Casimir bounds for Fe₁₄ as a 14-site fragment of the honeycomb lattice

All 14 sites are Fe³⁺ (s = 5/2). H = Σ J Sᵢ·Sⱼ over 15 bonds (model values, cm⁻¹):
J = 50 on 1–2, 1–4, 2–5, 3–4, 4–6, 5–7, 6–7, 7–8, 8–9, 8–10, 9–11, 10–13, 11–12, 11–14, 13–14
Bound E₀, the lowest of its 7.8×10¹⁰ energies, by splitting H into solvable pieces.

Bounds, including those in the coupled state's steps, are rounded outwards (lower ones down, upper ones up). Gaps, the slack and its shares come from the printed numbers.

If H is a sum of pieces, E₀ is at least the sum of their lowest eigenvalues. S(A) sums the spins on the sites A, so S(A)² = Σ s(s+1) + 2Σ Sᵢ·Sⱼ. Two such spins of sizes a and b, coupled to c (written a ⊗ b → c), have S(A)·S(B) = [c(c+1) − a(a+1) − b(b+1)]/2. Images are under (1 14)(2 13)(3 12)(4 11)(5 10)(6 9)(7 8).

Minimizing each bond, E₀ ≥ −15×50×(5/2)×(5/2 + 1) = −6562.5. That would need S₄·S(1,3,6) = −3×8.75 = −26.25, below its minimum −21.25.

A star is a site with some of its neighbours. A linear program shares the couplings among stars:
  50 S₄·S(1,3,6) ≥ −50×(5/2)×(15/2 + 1) = −1062.5; likewise S₁₁·S(9,12,14)
  25 S₇·S(5,6,8) ≥ −25×(5/2)×(15/2 + 1) = −531.25; likewise S₈·S(7,9,10)
  50 S₂·S(1,5) ≥ −50×(5/2)×(5 + 1) = −750; likewise S₁₃·S(10,14)
  25 S₇·S(5,6) ≥ −25×(5/2)×(5 + 1) = −375; likewise S₈·S(9,10)
Pairs in several pieces get their full J: 2×25 = 50 on 5–7, 6–7, 7–8 (and pairs equivalent by symmetry). So E₀ ≥ −2×1062.5 − 2×531.25 − 2×750 − 2×375 = −5437.5.

Any state's mean energy bounds E₀ from above. A collinear state with 2, 4, 7, 9, 10, 12, 14 down satisfies every bond and gives −15×312.5 = −4687.5. In a coupled state Sᵢ acts as gᵢS(A) (projection theorem), with g = 1 at first. Joining A to B adds the energy K times the product S(A)·S(B), where K = Σ J gᵢgⱼ over the bonds between them:
  Align S(1,3,6) to 15/2: g = 1/3.
  Align S(9,12,14) to 15/2: g = 1/3.
  S(1,3,6) with S₄, 15/2 ⊗ 5/2 → 5: product (30 − 63.75 − 8.75)/2 = −21.25, K = 3×50×(1/3) = 50, energy −1062.5; g scales by (63.75 − 21.25)/30 = 17/12 and −5/12.
  S(1,3,4,6) with S₅, 5 ⊗ 5/2 → 15/2: product (63.75 − 30 − 8.75)/2 = 12.5, K = 0, energy 0; g scales by (30 + 12.5)/63.75 = 2/3 and 1/3.
  S(1,3,4,5,6) with S₂, 15/2 ⊗ 5/2 → 5: product (30 − 63.75 − 8.75)/2 = −21.25, K = 50×(17/54) + 50×(1/3) = 875/27, energy < −688.65; g scales by (63.75 − 21.25)/30 = 17/12 and −5/12.
  S(1…6) with S₈, 5 ⊗ 5/2 → 15/2: product (63.75 − 30 − 8.75)/2 = 12.5, K = 0, energy 0; g scales by (30 + 12.5)/63.75 = 2/3 and 1/3.
  S(1…6,8) with S₇, 15/2 ⊗ 5/2 → 5: product (30 − 63.75 − 8.75)/2 = −21.25, K = 50×(17/54) + 50×(289/972) + 50×(1/3) = 22975/486, energy < −1004.56; g scales by (63.75 − 21.25)/30 = 17/12 and −5/12.
  S(1…8) with S₁₃, 5 ⊗ 5/2 → 15/2: product (63.75 − 30 − 8.75)/2 = 12.5, K = 0, energy 0; g scales by (30 + 12.5)/63.75 = 2/3 and 1/3.
  S(1…8,13) with S₁₀, 15/2 ⊗ 5/2 → 5: product (30 − 63.75 − 8.75)/2 = −21.25, K = 50×(17/54) + 50×(1/3) = 875/27, energy < −688.65; g scales by (63.75 − 21.25)/30 = 17/12 and −5/12.
  S(1…8,10,13) with S₁₁, 5 ⊗ 5/2 → 15/2: product (63.75 − 30 − 8.75)/2 = 12.5, K = 0, energy 0; g scales by (30 + 12.5)/63.75 = 2/3 and 1/3.
  S(1…8,10,11,13) with S(9,12,14), 15/2 ⊗ 15/2 → 0: product (0 − 63.75 − 63.75)/2 = −63.75, K = 50×(289/972)×(1/3) + 3×50×(1/3)×(1/3) + 50×(17/54)×(1/3) > 26.8689, energy < −1712.89.
So E₀ ≤ −1062.5 − 2×688.65 − 1004.56 − 1712.89 < −5157.2, with S = 0.

method | certified E₀ | relative gap to −5279.2
15 bonds | ≥ −6562.5 | 24%
+ 24 stars | ≥ −5437.5 | 3.0%
+ mixtures of S(A)², S(B)², S(A)·S(B) on pairs, ≤ 6 connected sites, stars or bicliques (0.7 s) | ≥ −5437.5 | 3.0%
SDP, ⟨O†O⟩ ≥ 0 for O linear in the spins (49 moments, <0.1 s) | ≥ −6562.6 | 24%
SDP, O quadratic (2177 moments, 6 s) | ≥ −5288.1 | 0.17%
collinear | ≤ −4687.5 | 11%
coupled | ≤ −5157.2 | 2.3%
matrix-product state (80 multiplets kept, S = 0, 3 s) | ≤ −5279.2 | 0

Uncertified ⟨Sᵢ·Sⱼ⟩, averaged over images, in the matrix-product state (coupled state in brackets): −7.33 (−6.69) on 1–2, −6.81 (−7.08) on 1–4, −7.26 (−7.08) on 2–5, −7.26 (−7.08) on 3–4, −6.85 (−7.08) on 4–6, −6.96 (−6.69) on 5–7, −7.07 (−6.32) on 6–7, −6.50 (−7.08) on 7–8. The last split's slack, −5279.2 + 5437.5 = 158.3, divides among its pieces by how far their means in that state (from unrounded correlations) exceed their minima:
piece | mean | minimum | share with images
25 S₇·S(5,6) | −350.8 | −375 | 31%
50 S₂·S(1,5) | −729.3 | −750 | 26%
25 S₇·S(5,6,8) | −513.4 | −531.25 | 23%
50 S₄·S(1,3,6) | −1046.2 | −1062.5 | 21%
Rounding makes the shares total 101%.